Using the spin of an open shell in a 2-RDM bound: 4 electrons in 6 orbitals of CaB⁻ at 3.55 Å

CaB⁻, with its nuclei 3.55 Å apart along z. We keep 4 electrons in 6 localized ROHF/def2-SVP orbitals of the triplet, and freeze the other 22. Filled in the mean field: 1 = s(Ca). Half filled: 2 = px(B), 3 = py(B). Empty: 4 = px(Ca), 5 = py(Ca), 6 = pz(Ca).

H = Σ h_pq E_pq + ½ Σ (pq|rs)(E_pq E_rs − δ_qr E_ps), where E_pq = a_p†a_q + b_p†b_q, and a and b annihilate up and down electrons. Our bounds are for this finite model, defined by these rounded integrals, with h_pq = h_qp, (pq|rs) = (qp|rs) = (rs|pq) and all others zero. All energies are in millihartree.
h11 = −522, h22 = −621, h33 = −621, h44 = −434, h55 = −434, h66 = −453, h16 = −47, h24 = 17, h35 = 17
(11|11) = 208, (11|22) = 127, (11|33) = 127, (11|44) = 210, (11|55) = 210, (11|66) = 202, (22|22) = 373, (22|33) = 336, (22|44) = 152, (22|55) = 147, (22|66) = 185, (33|33) = 373, (33|44) = 147, (33|55) = 152, (33|66) = 185, (44|44) = 236, (44|55) = 208, (44|66) = 207, (55|55) = 236, (55|66) = 207, (66|66) = 233
(12|12) = 2, (13|13) = 2, (14|14) = 47, (15|15) = 47, (16|16) = 37, (23|23) = 18, (24|24) = 13, (25|25) = 1, (26|26) = 7, (34|34) = 1, (35|35) = 13, (36|36) = 7, (45|45) = 14, (46|46) = 16, (56|56) = 16
(11|16) = −12, (11|24) = 12, (11|35) = 12, (22|16) = 30, (22|24) = −44, (22|35) = −37, (33|16) = 30, (33|24) = −37, (33|35) = −44, (44|16) = 5, (44|24) = 13, (44|35) = 9, (55|16) = 5, (55|24) = 9, (55|35) = 13, (66|16) = 7, (66|24) = 4, (66|35) = 4
(12|14) = 7, (12|26) = 2, (12|46) = 4, (13|15) = 7, (13|36) = 2, (13|56) = 4, (14|26) = 7, (14|46) = 8, (15|36) = 7, (15|56) = 8, (16|24) = 1, (16|35) = 1, (23|25) = −3, (23|34) = −3, (23|45) = 2, (24|35) = 11, (25|34) = 1, (25|45) = 2, (26|46) = 4, (34|45) = 2, (36|56) = 4

How cheaply can we narrow the window on the energy E of the lowest triplet, and how much comes from its spin alone? The variational 2-RDM (two-electron reduced density matrix) lower bound, or bootstrap, is a semidefinite program. Its unknowns are the one- and two-body moments (expectation values), and it minimizes ⟨H⟩ under conditions that the true state meets. The moments that it finds, the minimizer, need not be those of any state. They can be taken real, and averaged over spin rotations and the changes of orbitals' signs that leave H unchanged. For an open shell, averaging over rotations makes the program smaller but the bound weaker. We start with the sum rules ⟨N⟩ = 4, ⟨E_pq N⟩ = 4⟨E_pq⟩ and ⟨S²⟩ = 2, and with ⟨O†O⟩ ≥ 0 for every O that removes two electrons (the P condition), adds two (Q) or moves one (G). Our plan from the start is to take the state with Sz = S in place of the average over rotations. In the first step we compare that with some cheap conditions, and then we set a target for the gap. At each later step we try further conditions, going on to larger ones, up to a limit, if none gains much. We shortlist them by their results, and from that list keep the cheapest that meets the target, or else the cheapest that gains at least half as much as the best.

For orbital 1, say, α1 = a1†a1, β1 = b1†b1, α1′ = 1 − α1, n1 = E11, m1 = 2 − n1, q1 = n1 − 1, S1 is its spin, and z1 and s1 project on zero and single occupation. A configuration lists the number of electrons in each orbital. The upper bound comes from a truncated configuration-interaction (CI) trial state, here CI in the configurations 211000, 011200, 011020, 011002, 111001, 021100, 012010, 101101, 110011, 200110, 001102 and 010012, at −1274.436. Its main configurations, with their weights rounded down, are 211000 94.5%, 011200 2.1%, 011020 2.1%, 011002 0.64%, 111001 0.16%, 021100 0.09%. We build several such states with the help of full CI, which is affordable here, and pick one with a small error. Full CI also guides the search, by showing how much is left to gain. Numbers are computed in floating point unless they are called proved. Proved bounds are rounded outwards. Unproved energies and gains can be off by 1 in their last digit, as we round them so that they add up. Working uses the printed numbers, an expectation value given without working uses the unrounded moments, and a 0 may be a small number rounded.

Step 1. P, Q and G give −1278.987, which leaves a gap of 4.551. We show a few of the moments, rounded, in units of 10⁻⁴. We mostly pick ones that differ a lot from the trial state's, or that a test below depends on.
moment | meaning | trial state | minimizer
s2 | px(B) singly occupied | 9980 | 9730
s3 | py(B) singly occupied | 9980 | 9730
z1 | s(Ca) empty | 510 | 634
S1·S2 | spin correlation of s(Ca) and px(B) | −6 | 226
S1·S3 | spin correlation of s(Ca) and py(B) | −6 | 226
E42 | an electron from px(B) to px(Ca) | 56 | 541
E53 | an electron from py(B) to py(Ca) | 56 | 541
Against the trial state, the minimizer changes the terms of H that move no electrons by +9.46. Among the others, it saves most on moving an electron from px(B) to px(Ca) (−3.46), then an electron from py(B) to py(Ca) (−3.46), then two electrons from px(B) and py(B) to px(Ca) and py(Ca) (−2.36).

In this step we search separately for inequalities that involve the total spin, and reserve up to two numbered tests for them, even if other kinds of test promise more. To find the other numbered tests, we scan thousands of simple inequalities at the minimizer, and pick a few that it breaks, favouring short ones with a large estimated gain.

(1) While s(Ca) holds one electron, the other orbitals have spin ½ or 3/2, to make 1 in all. Then S1·S = ½(S² + S1² − (S − S1)²) is 1 or −½. So S1·S ≤ s1.
⟨S1·S⟩ = ⟨¾ s1 + S1·S2 + S1·S3 + S1·S4 + S1·S5 + S1·S6⟩ = ¾(33) + 226 + 226 + 2 + 2 + (−9) ≈ 472
⟨s1 − S1·S⟩ = 33 − 472 = −439, which is impossible. The trial state gives 31.

(2) Let T = S1 + S6, the spin of s(Ca) and pz(Ca), and R = S − T. They must couple to spin 1, so T·S = ½(S² + T² − R²) is 0 if T² = 0, and otherwise has these ranges: T² = ¾, −½ to 1; T² = 2, −1 to 2. So 4 T² − 3 T·S ≥ 0.
⟨T²⟩ = ⟨¾ s1 + ¾ s6 + 2 S1·S6⟩ = ¾(33) + ¾(56) + 2(−9) ≈ 49
⟨T·R⟩ = ⟨S1·S2 + S1·S3 + S1·S4 + S1·S5 + S2·S6 + S3·S6 + S4·S6 + S5·S6⟩ = 226 + 226 + 2 + 2 + (−9) + (−9) + 4 + 4 = 446
With T·S = T² + T·R, ⟨4 T² − 3 T·S⟩ = ⟨T² − 3 T·R⟩ = 49 − 3(446) = −1289, which is impossible. The trial state gives 82.

(3) The spin of py(B) can couple to s(Ca) only while that holds one electron, and S1·S3 is −¾ in a singlet and ¼ in a triplet. So S1·S3 ≤ ¼ s1.
⟨¼ s1 − S1·S3⟩ = ¼(33) − 226 ≈ −218, which is impossible. The trial state gives 13.6.

Erdahl's T1 condition is ⟨O†O + OO†⟩ ≥ 0 for any sum O of products of three annihilators. The three-body terms cancel. T2 is like T1, but for products of a creator followed by two annihilators. Three sets in braces give the orbitals for each of O's three factors. Doublet or quartet limits O to that spin. We can ask that a few orbitals have a positive reduced density matrix, with only the electron numbers and spins that the other orbitals can complete. Its higher moments are new unknowns, shared with any other condition on those orbitals.
A condition's cost is its number of Lagrange multipliers: one for an equation or inequality, and r(r + 1)/2 for each spin block with r rows, which makes 2034 for P, Q and G. Its least eigenvalue is that of its matrix at the current minimizer, in the moments' units, with a row for each distinct product of operators. Its gain is the rise in the bound when we add it and solve again. A density matrix has a row for each allowed state. Higher moments are chosen to make the least eigenvalue as large as possible, even where kept conditions share them.
Instead of averaging over rotations, we can take the member |ψ⟩ of the multiplet with Sz = S. Its up and down moments are then separate unknowns, the sum rules say that N↑ − 3, N↓ − 1 and S₊ = Σ a_p†b_p annihilate it, and each block has one change in Sz instead of one spin.
To search for good orbitals for a type of condition, we estimate the gains of many choices, solve with up to three of the most promising, and list the best. Other candidates may just take the orbitals of a numbered test. In all we solve with 16 conditions, and list 10.
condition | cost | least eigenvalue | gain
(3) alone | 1 | – | 0.131
(2) alone | 1 | – | 0.300
(1) alone | 1 | – | 0.277
(1) for every choice of orbitals | 6 | – | 0.479
density matrix of {1,3} | 14 | −109 | 0.131
density matrices of {1,2,3}, {1,2,6} and {1,3,5} | 231 | −38 | 0.682
T1 on {1,6}{1,4,5}{1,2,3,4,5} | 808 | −170 | 0.430
T2 on {3,4,5}†{2,3,4}{2,3,5} | 1074 | −179 | 0.601
doublet T2 on {1,3,4,5}†{2,3}{1,2,3,4} | 1176 | −298 | 0.441
P, Q and G for Sz = S | 5772 | – | 4.115
Taking Sz = S gains most in this table, but we put a low cap on the others' cost. Adding all of T1 instead would gain 1.042 at a cost of 2695. As planned, we take Sz = S from now on, and the gap falls to 0.436. We set a target of 0.07.

Step 2.
moment | meaning | trial state | minimizer
q2 | excess electrons in px(B) | −1 | −22
α2 − β2 | spin density of px(B) | 9977 | 9926
α3 − β3 | spin density of py(B) | 9977 | 9926
E53 | an electron from py(B) to py(Ca) | 56 | 189
E52E43 | electrons from px(B) to py(Ca) and from py(B) to px(Ca) | 184 | 506

The negative eigenvalues of the whole T1 matrix, over spin orbitals, add up to −107 in those units, with most weight on products of the orbitals 114 (18%), 115 (18%), 223 (13%) and 233 (13%). Those of T2 add up to −883, led by 1†24 (4%), 1†35 (4%), 1†25 (3%) and 1†34 (3%).

(4) This tests the amplitude for moving two electrons from px(B) and py(B) to px(Ca) and py(Ca) with the T2 operators u = a4†a3b3, v = a4†a3b5 and w = a2†b3a5, writing (u,v) for ⟨u†v + vu†⟩.
(u,u) = ⟨α3β3α4′ + α3′β3′α4⟩ = ⟨α4 + α3β3 − α3α4 − β3α4⟩ = 254 + 10 − 227 − 13 = 24
(v,v) = ⟨α3α4′β5 + α3′α4β5′⟩ = ⟨α4 − α3α4 + α3β5 − α4β5⟩ = 254 − 227 + 212 − 1 = 238
(w,w) = ⟨α2′β3α5 + α2β3′α5′⟩ = ⟨α2 − α2β3 − α2α5 + β3α5⟩ = 9952 − 10 − 227 + 19 = 9734
(u,v) = ⟨b5†b3α3 − b5†b3α4⟩ = 45 − (−3) = 48
(u,w) = ⟨a4†a5†a3a2⟩ = −507
(v,w) = 0
For O = 20u − 4v + w, (O,O) = 400(24) + 16(238) + 9734 − 160(48) + 40(−507) − 8(0) = −4818, which is impossible. The trial state gives 3916. Mixing in 4818/8734 ≈ 55% of the trial state would repair it, so alone it can close at most that much of the gap.

T2′ extends T2 by letting each of its two squares add its own single annihilators, on any of the same orbitals, to O. Braces limit O to some orbitals. Spin-resolved P, Q and G count only the part of O|ψ⟩ whose spin equals its Sz = M ≥ 0. With O′ = [S₊, O] and O″ = [S₊, O′], its squared norm is ⟨O†O⟩ − ⟨O′†O′⟩/(2M + 2) + ⟨O″†O″⟩/(2(2M + 2)(2M + 3)).
We solve with 13 conditions, and list 10.
condition | cost | least eigenvalue | gain
(4) alone | 1 | – | 0.003
(4) with any coefficients | 6 | −11 | 0.003
T1 on {1,3,5} | 92 | −0.08 | 0.000
T2 on {1,2} | 116 | 15 | 0.000
T2′ on {1,2} | 216 | 7.9 | 0.000
T1 on {2,3}{2,4}{3,5} | 292 | −14 | 0.179
density matrices of {1,2,4}, {1,3,5}, {2,3,4} and {2,3,5} | 464 | – | 0.089
spin-resolved P | 906 | −4.8 | 0.017
spin-resolved Q | 906 | 0 | 0.000
spin-resolved G | 3960 | −7.4 | 0.052
We keep T1 on {2,3}{2,4}{3,5}, and the gap falls to 0.257.

Step 3. The unit is now 10⁻⁵.
moment | meaning | trial state | minimizer
q2 | excess electrons in px(B) | −8 | −99
q3 | excess electrons in py(B) | −8 | −99
α2 − β2 | spin density of px(B) | 99766 | 99519
α3 − β3 | spin density of py(B) | 99766 | 99519
E52E43 | electrons from px(B) to py(Ca) and from py(B) to px(Ca) | 1836 | 3595

The negative eigenvalues of T1 add up to −867, led by 114 (10%), 115 (10%), 245 (7%) and 345 (7%). Those of T2 add up to −7091, led by 1†24 (3%), 1†35 (3%), 4†16 (3%) and 5†16 (3%).

(5) O = 8 a1a6 + a3a5 leads to M = 0, and has O′ = a5b3 + b5a3 + 8 a6b1 + 8 b6a1 and O″ = −2 b5b3 − 16 b6b1.
⟨O†O⟩ = ⟨64 α6 − 64 α1′α6 + α3α5 + 16 a3†a5†a6a1⟩ = 64(1078) − 64(957) + 2155 + 16(−361) = 4123
⟨O′†O′⟩ = ⟨64 α6 + 64 β6 − 64 β1′α6 − 64 α1′β6 − 128 a1†b6†b1a6 + β3α5 + α3β5 − 2 a3†b5†b3a5 − 16 a5†b3†b6a1 + 16 a5†b3†b1a6 + 16 a3†b5†b6a1 − 16 a3†b5†b1a6⟩ = 64(1078) + 64(677) − 64(850) − 64(654) − 128(−9) + 144 + 2128 − 2(6) − 16(−7) + 16(−129) + 16(−123) − 16(230) = 11876
⟨O″†O″⟩ = ⟨256 β6 − 256 β1′β6 + 4 β3β5 + 64 b3†b5†b6b1⟩ = 256(677) − 256(677) + 4(0) + 64(0) = 0
So the part with that spin has a squared norm proportional to 12⟨O†O⟩ − 6⟨O′†O′⟩ + ⟨O″†O″⟩ = 12(4123) − 6(11876) + 0 = −21780, which is impossible. The trial state gives 19872. So alone it can close at most 21780/41652 ≈ 52% of the gap.

We solve with 27 conditions, and list 12. From a long list like this one we also drop some at random, but never the best of all.
condition | cost | least eigenvalue | gain
(5) alone | 1 | – | 0.002
T2 on {3,5} | 116 | −0.44 | 0.000
density matrix of {1,3,5} | 116 | – | 0.003
T1 on {2,3,4,5} | 620 | −19 | 0.016
spin-resolved Q | 906 | 0 | 0.000
spin-resolved P | 906 | −43 | 0.009
spin-resolved G | 3960 | −100 | 0.042
T2′ on {1,2,4,6}†{1,4}{1,2,4,6} | 6272 | −76 | 0.015
T2 on {2,3,4,5} | 8432 | −62 | 0.069
all of T1 | 8610 | −101 | 0.125
T2′ on {2,3,4,5} | 9912 | −63 | 0.086
T2′ on {1,4,5,6}†{1,4,6}{3,5,6} | 13266 | −59 | 0.020
We keep T2 on {2,3,4,5}, and the gap falls to 0.188.

Step 4.
moment | meaning | trial state | minimizer
q2 | excess electrons in px(B) | −8 | −83
m1q2 | holes in s(Ca) times excess electrons in px(B) | 123 | −61
α2 − β2 | spin density of px(B) | 99766 | 99595
α3 − β3 | spin density of py(B) | 99766 | 99595
E52E43 | electrons from px(B) to py(Ca) and from py(B) to px(Ca) | 1836 | 3002
Against the trial state, the minimizer changes the terms of H that move no electrons by +0.295. Among the others, it saves most on moving two electrons from px(B) and py(B) to px(Ca) and py(Ca) (−0.231), then an electron from s(Ca) to pz(Ca) (−0.100), then two electrons from s(Ca) and px(B) to px(Ca) and pz(Ca) (−0.073).

The negative eigenvalues of T1 add up to −477, led by 114 (15%), 115 (15%), 125 (6%) and 134 (6%). Those of T2 add up to −4688, led by 6†14 (4%), 6†15 (4%), 1†26 (3%) and 1†36 (3%).

(6) This tests the amplitude for moving an electron from px(B) to px(Ca) with the T2 operators u = b4†a2a4, v = b2†a1a6, w = b2†a2a4 and x = b2†a3a5.
(u,u) = ⟨α2α4β4′ + α2′α4′β4⟩ = ⟨β4 + α2α4 − α2β4 − α4β4⟩ = 131
(v,v) = ⟨α1β2′α6 + α1′β2α6′⟩ = ⟨α6 + α1′β2 − α1′α6 − β2α6⟩ = 195
(w,w) = ⟨α2β2′α4 + α2′β2α4′⟩ = ⟨β2 − α2β2 + α2α4 − β2α4⟩ = 2123
(x,x) = ⟨β2′α3α5 + β2α3′α5′⟩ = ⟨β2 − β2α3 − β2α5 + α3α5⟩ = 2206
(u,v) = 0
(u,w) = ⟨b4†b2 − b4†b2α2 − b4†b2α4⟩ = −422
(u,x) = 0
(v,w) = ⟨a2†a4†a6a1⟩ = −375
(v,x) = ⟨a3†a5†a6a1⟩ = −375
(w,x) = ⟨a3†a5†a4a2⟩ = −8
For O = 6u + 5v + 2w + x, (O,O) = 36(131) + 25(195) + 4(2123) + 2206 + 60(0) + 24(−422) + 12(0) + 20(−375) + 10(−375) + 4(−8) = −1121, which is impossible. The trial state gives 262.

condition | cost | least eigenvalue | gain
(6) with any coefficients | 10 | −18 | 0.003
spin-resolved P | 906 | −24 | 0.006
spin-resolved Q | 906 | 0 | 0.000
T2 on {2,4}†{1,2,3}{4,5,6} | 3312 | −18 | 0.005
spin-resolved G | 3960 | −45 | 0.021
all of T1 | 8610 | −86 | 0.078
T2′ on {2,3,4,5} | 9912 | −13 | 0.017
We keep all of T1, and the gap falls to 0.110.

Step 5.
moment | meaning | trial state | minimizer
q2 | excess electrons in px(B) | −8 | −50
q3 | excess electrons in py(B) | −8 | −50
α2 − β2 | spin density of px(B) | 99766 | 99631
α3 − β3 | spin density of py(B) | 99766 | 99631
E52E43 | electrons from px(B) to py(Ca) and from py(B) to px(Ca) | 1836 | 2305

The negative eigenvalues of T2 add up to −1231, led by 6†14 (4%), 6†15 (4%), 1†24 (4%) and 1†35 (4%).

condition | cost | least eigenvalue | gain
density matrices of {1,2,3}, {1,2,4}, {1,2,5} and {1,2,6} | 464 | – | 0.001
spin-resolved Q | 906 | 18 | 0.000
spin-resolved P | 906 | 0 | 0.000
spin-resolved G | 3960 | −3.5 | 0.007
T2′ on {2,3,4,5,6} | 36960 | −13 | 0.038
T2 on {1,2,4,5,6}†{1,5,6}{1,2,3,4,6} | 39950 | −44 | 0.056
The last addition has cut the gain of spin-resolved P from 0.006 to 0.000. We keep T2 on {1,2,4,5,6}†{1,5,6}{1,2,3,4,6}, and the gap falls to 0.054.

That meets the target. All three spin-resolved conditions, in place of our additions, would leave 0.367. Leaving out each addition in turn would lose 0.000, 0.008, 0.015 and 0.056. So all of T1, the costliest that the target can spare, could now be dropped, which would save 8610 and leave a gap of 0.069. For comparison, P, Q and G for Sz = S would leave 0.132 with all of T1 at a cost of 8610, or 0.021 with all of T2′ at a cost of 109632.

For the conditions that we kept, the Lagrange multipliers write H as a constant plus terms with nonnegative expectation values (a sum-of-squares certificate, too long to print). Rounding them and the trial state, checking in exact arithmetic and rounding the result outwards proves −1274.490 ≤ E ≤ −1274.435.
Evaluating the certificate in the trial state shows where the remaining gap is, rounded so as to add up: 0.004 in P, 0.013 in G, 0.005 in T2 on {2,3,4,5}, 0.013 in all of T1 and 0.019 in T2 on {1,2,4,5,6}†{1,5,6}{1,2,3,4,6}. The other conditions have under 0.001 each. Full CI gives −1274.456, so 0.020 of the gap is the trial state's own error.